An exciton in a square quantum well

An electron and a hole with m_h/m_e = 4 lie between hard walls at z = 0 and 1. With p their relative momentum in the plane and r their distance, H = ½p² − 0.4∂²/∂z_e² − 0.1∂²/∂z_h² − 1/r, in effective atomic units. In the continuum, enclose E, the lowest level with L_z = 0 that is even about the midplane, measured from ½π².

Bounds are rounded outwards (lower ones down, upper ones up), with the costs Δ rounded down, and θ and the lowest K up. Percentages come from the printed bounds, and the one after “at most” is rounded up.

With ρ the distance in the plane, 1/r ≤ 1/ρ gives the two-dimensional level n = 1/2, E ≥ −2.

Subband n is sin(nπz). The next six pairs of electron and hole subbands of even parity, (1, 3), (2, 2), (1, 5), (2, 4), (3, 1) and (3, 3), cost 8/5, 3, 24/5, 27/5, 32/5 and 8 times ½π² more than the lowest, or at least Δ = 7.89, 14.8, 23.6, 26.6, 31.5 and 39.4. Hydrogen's ground state gives ⟨1/r⟩ ≤ √(2⟨K⟩) for the whole kinetic energy K. The ratio of that bound to K's excess over the threshold falls as K grows. So in the higher subbands it is greatest at their lowest K, about 12.9, where it's √25.8/7.89 ≤ θ = 0.65. So 0.35Δ is left after the attraction. Let V(ρ) be the elements of 1/r from the lowest subband, with V₁ the diagonal one. Keeping that subband alone, the planar well of depth V₁ bounds E from above. Completing a square with each higher subband's remaining cost gives the deeper well W = V₁ + ΣV²/(0.35Δ), which bounds it from below. The table shows three of the V. Its W sums five, unrounded, and charges the rest of the variance to the sixth Δ.
ρ | 1/ρ | V₁ | V to (1, 3) | V to (2, 2) | V to (1, 5) | variance of 1/r | W | 0.71/ρ + 0.44
0.04 | 25.0 | 8.02 | −1.7 | 3.2 | −0.034 | 41 | 13.1 | 18.2
0.06 | 16.7 | 6.84 | −1.3 | 2.5 | −0.034 | 20 | 9.54 | 12.3
0.1 | 10.0 | 5.41 | −0.87 | 1.6 | −0.032 | 6.7 | 6.45 | 7.54
0.2 | 5.00 | 3.63 | −0.40 | 0.73 | −0.025 | 1.1 | 3.82 | 3.99
0.4 | 2.50 | 2.19 | −0.13 | 0.23 | −0.013 | 0.092 | 2.21 | 2.22
0.5 | 2.00 | 1.82 | −0.082 | 0.14 | −0.0097 | 0.036 | 1.82 | 1.86
0.8 | 1.25 | 1.20 | −0.028 | 0.048 | −0.0040 | 0.0039 | 1.20 | 1.33
1 | 1.00 | 0.971 | −0.015 | 0.027 | −0.0024 | 0.0012 | 0.971 | 1.15
2 | 0.500 | 0.496 | −0.0022 | 0.0038 | −4.0e-4 | 2.5e-5 | 0.496 | 0.795
The last column is proved to exceed W, so E ≥ −0.44 − 0.71²/(2·0.5²) ≥ −1.45. The mean squared separation along z is 1·(1/6 − 1/π²) ≈ 0.0653, so far out V₁ ≈ 1/ρ − 0.0327/ρ³.

Fine staircases put V₁'s level between −1.059 and −1.052, so E ≤ −1.052. All the V² add up to the variance of 1/r in the lowest subband, so W's sum can stop after a few terms, with the remainder charged to the next Δ:
terms | next Δ | lower | gap/binding | seconds
0 | 7.89 | −1.610 | 53% | 0.7
1 | 14.8 | −1.304 | 24% | 0.7
2 | 23.6 | −1.234 | 17% | 0.7
3 | 26.6 | −1.222 | 16% | 0.7
5 | 39.4 | −1.195 | 14% | 0.7
So one subband misses at most 14% of the binding energy, which is taken at the upper bound. The staircases' own error is 4.9% of the last gap.

The one-subband state has ⟨ρ⟩ ≈ 0.806 and ⟨V₁⟩ ≈ 1.72, and ⟨V²⟩/Δ is 0.068/7.89 ≈ 0.0086 for (1, 3), 0.24/14.8 ≈ 0.016 for (2, 2), 1.5e-4/23.6 ≈ 6.4e-6 for (1, 5), 0.025/26.6 ≈ 9.4e-4 for (2, 4) and 0.068/31.5 ≈ 0.0022 for (3, 1) (uncertified).

Scaling the width, with each E measured from its own subband:
width | θ | lower | upper | gap/binding
0.3 | 0.2 | −1.4985 | −1.4857 | 0.86%
0.6 | 0.39 | −1.2861 | −1.2463 | 3.2%
0.8 | 0.52 | −1.2120 | −1.1380 | 6.5%
1 | 0.65 | −1.195 | −1.052 | 14%
1.2 | over 0.75 | not tried | – | –